Counting the levels of LiH³⁺ under −0.32 at R = 20

An electron in ℝ³ has H = −½Δ − 3/r_A − 1/r_B in atomic units, with A and B fixed 20 apart. How many states, not counting spin, lie below E = −0.32?

Intervals for energies are rounded outwards (lower ends down, upper ends up). The percentage comes from the printed numbers.

The united atom, of charge 4, has n < 5 there, or 1 + 4 + 9 + 16 = 30 states. Separate atoms, each shifted by the other charge over R, have 1 + 4 + 9 + 16 = 30 on A under −27/100 and 1 on B under −17/100. The classical phase space holds 24.7. None of this is a proof.

With ξ = (r_A+r_B)/20, η = (r_B−r_A)/20 and axial angular momentum ±m, 2r_Ar_B(H + 0.32) splits into
X = −∂(ξ²−1)∂ + m²/(ξ²−1) + 64(ξ²−1) − 80ξ and Y = −∂(1−η²)∂ + m²/(1−η²) + 64(1−η²) − 40η.
Its positive prefactor keeps the number of negative directions, so each pair of eigenvalues with αᵢ + βⱼ < 0 is one level under −0.32, whose united-atom name has l = j+m and n = i+l+1. On Laguerre and Legendre series X and Y are diagonal plus squares. Dropping all squares gives αᵢ ≥ 16(2i+m+1) − m²/4 − 100 and βⱼ ≥ l(l+1) − 40. Keeping the squares among the first N and L coefficients raises these floors, and setting the other coefficients to zero gives ceilings. That brackets the number of levels at each m:
N | L | m=0 | m=1 | m=2 | m=3 | m≥4 | states | time
0 | 0 | 0–34 | 0–26 | 0–17 | 0–11 | 0–8 | 0–158 | 1 ms
2 | 3 | 4–29 | 2–20 | 1–11 | 0–6 | 0–2 | 10–107 | 6 ms
3 | 5 | 7–22 | 3–12 | 1–5 | 0–2 | 0 | 15–60 | 7 ms
4 | 7 | 7–16 | 4–8 | 3 | 1 | 0 | 23–40 | 9 ms
5 | 9 | 10–12 | 6 | 3 | 1 | 0 | 30–32 | 10 ms
6 | 12 | 10 | 6 | 3 | 1 | 0 | 30 | 10 ms

Here are the eigenvalues, each certified to a unit in its last place, and the last β with which each α has a negative sum. All of them grow with m, so the first empty m ends the list.
m = 0: α = −68.62, −42.57, −11.86, 22.63, …; β = −22.57, 10.53, 39.44, 51.93, 62.55, 70.99, …. −68.62 pairs up to 62.55 (1sσ to 5gσ); −42.57 pairs up to 39.44 (2sσ to 4dσ); −11.86 pairs up to 10.53 (3sσ, 4pσ).
m = 1: α = −56.8, −28.3, 4.4, 40.7, …; β = −5.0, 26.1, 52.5, 63.2, …. −56.8 pairs up to 52.5 (2pπ to 4fπ); −28.3 pairs up to 26.1 (3pπ, 4dπ); 4.4 pairs up to −5.0 (4pπ).
m = 2: α = −44.8, −13.9, 20.7, …; β = 12.6, 41.7, 65.2, …. −44.8 pairs up to 41.7 (3dδ, 4fδ); −13.9 pairs up to 12.6 (4dδ).
m = 3: α = −32.5, 0.5, …; β = 30.3, 57.2, …. −32.5 pairs up to 30.3 (4fφ).
m = 4: α = −20.0, …; β = 48.3, …. No sum is negative.
That makes exactly 10 + 2×(6 + 3 + 1) = 30 states.

Compared with the united atom, 5gσ has sunk below −0.32 while 4sσ has risen above −0.32. The last level in is 4pπ, in [−0.32252, −0.32251], and the first out is 4sσ, in [−0.31976, −0.31975]. Phase space was 18% too low.

At R = 10, X's last terms become 16(ξ²−1) − 40ξ, and Y's 16(1−η²) − 20η.
m = 0: α = −37.6, −26.9, −11.5, 7.2, 28.7, …; β = −10.6, 6.6, 19.3, 23.8, 30.4, 39.7, …. −37.6 pairs up to 30.4 (1sσ to 5gσ); −26.9 pairs up to 23.8 (2sσ to 5fσ); −11.5 pairs up to 6.6 (3sσ, 4pσ); 7.2 pairs up to −10.6 (4sσ).
m = 1: α = −33.9, −20.3, −3.0, 17.2, …; β = −1.1, 14.2, 24.3, 30.6, 39.8, …. −33.9 pairs up to 30.6 (2pπ to 5gπ); −20.3 pairs up to 14.2 (3pπ, 4dπ); −3.0 pairs up to −1.1 (4pπ).
m = 2: α = −29.6, −13.7, 5.3, …; β = 8.7, 22.2, 31.3, …. −29.6 pairs up to 22.2 (3dδ, 4fδ); −13.7 pairs up to 8.7 (4dδ).
m = 3: α = −24.9, −7.1, …; β = 18.8, 31.0, …. −24.9 pairs up to 18.8 (4fφ).
m = 4: α = −20.0, …; β = 29.6, …. No sum is negative.
That makes exactly 12 + 2×(7 + 3 + 1) = 34 states. From R = 20, the list gains 4sσ, 5gπ and 5fσ.

At R = 40, X's last terms become 256(ξ²−1) − 160ξ, and Y's 256(1−η²) − 80η.
m = 0: α = −132.3, −74.3, −12.0, 54.3, …; β = −46.5, 18.5, 79.5, 108.3, 135.8, …. −132.3 pairs up to 108.3 (1sσ to 4fσ); −74.3 pairs up to 18.5 (2sσ, 3pσ); −12.0 pairs up to −46.5 (3sσ).
m = 1: α = −104.4, −44.2, 20.2, …; β = −13.0, 50.0, 108.8, …. −104.4 pairs up to 50.0 (2pπ, 3dπ); −44.2 pairs up to −13.0 (3pπ).
m = 2: α = −76.4, −14.0, …; β = 20.5, 81.6, …. −76.4 pairs up to 20.5 (3dδ).
m = 3: α = −48.2, …; β = 54.2, …. No sum is negative.
That makes exactly 7 + 2×(3 + 1) = 15 states. From R = 20, the list loses 4fφ, 4fδ, 4fπ, 4dδ, 4dπ, 4dσ, 4pπ, 4pσ and 5gσ.